A one-dimensional cluster A₃BC with contact forces

The real line holds three bosons A of mass 1, one particle B of mass 1 and one particle C of mass 9. H = Σpᵢ²/2mᵢ + Σgᵢⱼδ(xᵢ − xⱼ) over ten pairs (ħ = 1), where g(AA) = −2, g(AB) = 0, g(AC) = −1 and g(BC) = −4. Is A₃BC stable, and where is the bottom E of its spectrum?

Decimal bounds, including those on the margin of stability, are rounded outwards (lower ones down, upper ones up). Percentages come from the printed bounds.

A pair of reduced mass μ has the cusp exp(−κ|x|), with κ = −μg: κ(AA) = 2 × 1/2 = 1, κ(AB) = 0 × 1/2 = 0, κ(AC) = 1 × 9/10 = 9/10 and κ(BC) = 4 × 9/10 = 18/5. So A₂ is bound at −½ × 1 × 2 = −1, AC is bound at −½ × 9/10 × 1 = −9/20 and BC is bound at −½ × 18/5 × 4 = −36/5.

Hall–Post: the internal kinetic energy is the sum of the pairs' relative ones with weights (mᵢ + mⱼ)/13, and each weight divides that pair's energy. That gives E ≥ −3 × 1/(2/13) − 3 × (9/20)/(10/13) − (36/5)/(10/13) = −6123/200 = −30.6150.

Barta: E is at least the least Hψ/ψ of any positive ψ. The product ψ of the ten cusps cancels every δ, and decays in each gap at the rate a = Σκ of the pairs spanning it. With vᵢ = −∂ᵢ ln ψ/mᵢ, the ten orderings up to reflection have
ordering | a | v | Hψ/ψ = −Σ½mv² | probability, rounded to sum to 1
AAABC | 29/10, 19/5, 27/10, 63/10 | −29/10, −9/10, 11/10, −18/5, 7/10 | −139/10 | 0.1480
AAACB | 29/10, 19/5, 27/10, 18/5 | −29/10, −9/10, 11/10, −1/10, 18/5 | −587/50 | 0.2589
AABAC | 29/10, 19/5, 37/5, 63/10 | −29/10, −9/10, −18/5, 11/10, 7/10 | −139/10 | 0.0540
AABCA | 29/10, 19/5, 37/5, 29/10 | −29/10, −9/10, −18/5, 1/2, 29/10 | −821/50 | 0.1173
AACAB | 29/10, 19/5, 13/2, 18/5 | −29/10, −9/10, −3/10, 29/10, 18/5 | −157/10 | 0.1075
AACBA | 29/10, 19/5, 13/2, 29/10 | −29/10, −9/10, −3/10, 18/5, 29/10 | −157/10 | 0.1335
ABAAC | 29/10, 13/2, 37/5, 63/10 | −29/10, −18/5, −9/10, 11/10, 7/10 | −139/10 | 0.0316
ABACA | 29/10, 13/2, 37/5, 29/10 | −29/10, −18/5, −9/10, 1/2, 29/10 | −821/50 | 0.0686
ACAAB | 29/10, 37/5, 13/2, 18/5 | −29/10, −1/2, 9/10, 29/10, 18/5 | −821/50 | 0.0552
BAAAC | 18/5, 13/2, 37/5, 63/10 | −18/5, −29/10, −9/10, 11/10, 7/10 | −139/10 | 0.0254
The least value, in AABCA, ABACA and ACAAB, proves E ≥ −821/50 = −16.4200. The probabilities go as 1/Πa, and averaging with their unrounded values gives E ≤ −4027/280 ≤ −14.3821.

The v need not be a gradient. Squaring ∂ᵢ + mᵢvᵢ proves E ≥ −max Σ½mv² whenever the separation speeds of two neighbours, before and after their exchange, add up to at least −2g: 4 for AA, 0 for AB, 2 for AC and 8 for BC. The optimum rounds to this, with v reversed and negated in mirror images.
ordering | v | Σ½mv²
AAABC | −3.28, −1.28, 0.72, −3.28, 0.79 | 14.64525
AAACB | −3.37, −1.37, 0.63, 0.02, 3.95 | 14.6184
AABAC | −3.16, −1.16, −3.43, 0.57, 0.8 | 14.5905
AABCA | −2.88, −0.88, −3.48, 0.55, 2.32 | 14.64205
AACAB | −3.02, −1.02, −0.22, 2.39, 3.6 | 14.63425
AACBA | −2.84, −0.84, −0.28, 3.69, 2.48 | 14.62165
ABAAC | −3.05, −3.52, −1.25, 0.75, 0.78 | 14.64675
ABACA | −2.73, −3.52, −0.92, 0.52, 2.49 | 14.6617
ACAAB | −2.64, −0.48, 0.72, 2.72, 3.51 | 14.64005
BAAAC | −3.55, −3.08, −1.08, 0.92, 0.76 | 14.65005
In AAACB, for instance, AA has 2 × 2 = 4, AC has −0.61 + 2.61 = 2 with AACAB and CB has 3.93 + 4.07 = 8 with AAABC. Hence E ≥ −14.6617.

For an upper bound, let the rate in a gap depend freely on the two groups that it separates: a = 2.9 for A–A₂BC, 3.8 for B–A₃C, 6.8 for C–A₃B, 4 for A₂–ABC, 6.4 for AB–A₂C, 7.4 for AC–A₂B and 3.4 for BC–A₃.
ordering | probability | v | Σ½mv² | contacts Σga
AAABC | 0.1217 | −2.9, −1.1, 0.6, −3.4, 34/45 | 13.34 | −5.8 − 8 − 27.2 = −41
AAACB | 0.2178 | −2.9, −1.1, 0.6, −2/45, 3.8 | 12.22 | −5.8 − 8 − 3.4 − 15.2 = −32.4
AABAC | 0.0559 | −2.9, −1.1, −3.4, 0.6, 34/45 | 13.34 | −5.8 − 6.8 = −12.6
AABCA | 0.1311 | −2.9, −1.1, −3.4, 0.5, 2.9 | 15.92 | −5.8 − 29.6 − 2.9 = −38.3
AACAB | 0.1157 | −2.9, −1.1, −4/15, 2.6, 3.8 | 15.73 | −5.8 − 4 − 6.4 = −16.2
AACBA | 0.1516 | −2.9, −1.1, −4/15, 3.5, 2.9 | 15.46 | −5.8 − 4 − 25.6 = −35.4
ABAAC | 0.0350 | −2.9, −3.5, −1, 0.6, 34/45 | 13.58 | −14.8 − 6.8 = −21.6
ABACA | 0.0820 | −2.9, −3.5, −1, 0.5, 2.9 | 16.16 | −7.4 − 2.9 = −10.3
ACAAB | 0.0625 | −2.9, −0.5, 1, 2.6, 3.8 | 16.43 | −2.9 − 7.4 − 12.8 = −23.1
BAAAC | 0.0267 | −3.8, −2.6, −1, 0.6, 34/45 | 13.85 | −12.8 − 14.8 − 6.8 = −34.4
The unrounded entries give E ≤ −14.4983, and sums of 3, 8 and 24 such functions, with identical particles told apart and then symmetrized, give −14.5202, −14.5559 and −14.5669 (3.1 s).

Against E ≤ −14.5669, relative gaps are 110% for Hall–Post, 13% for Barta and 0.45% for the unrounded v, whose bound is −14.6331 (30 ms). Uncertified, the optimum's multipliers (and the trial state) give probability 0.178 (0.199) to AAACB, 0.178 (0.165) to AACBA and 0.152 (0.142) to AABCA, the trial state's three likeliest orderings, while ⟨δ⟩ is 1.59 (1.58) for AA, 1.30 (1.30) for AB, 1.77 (1.74) for AC and 3.60 (3.60) for BC.

The same bound on the fragments gives thresholds of −56/5 for BC + A₃, at least −9.7935 for A + A₂BC, at least −8.6543 for A₂ + ABC, at least −7.4195 for B + A₃C, at least −4.0001 for C + A₃B, at least −2.5855 for AB + A₂C and at least −1.4501 for AC + A₂B. So A₃BC is stable, by at least 3.3669 and at most 3.4331, against BC + A₃.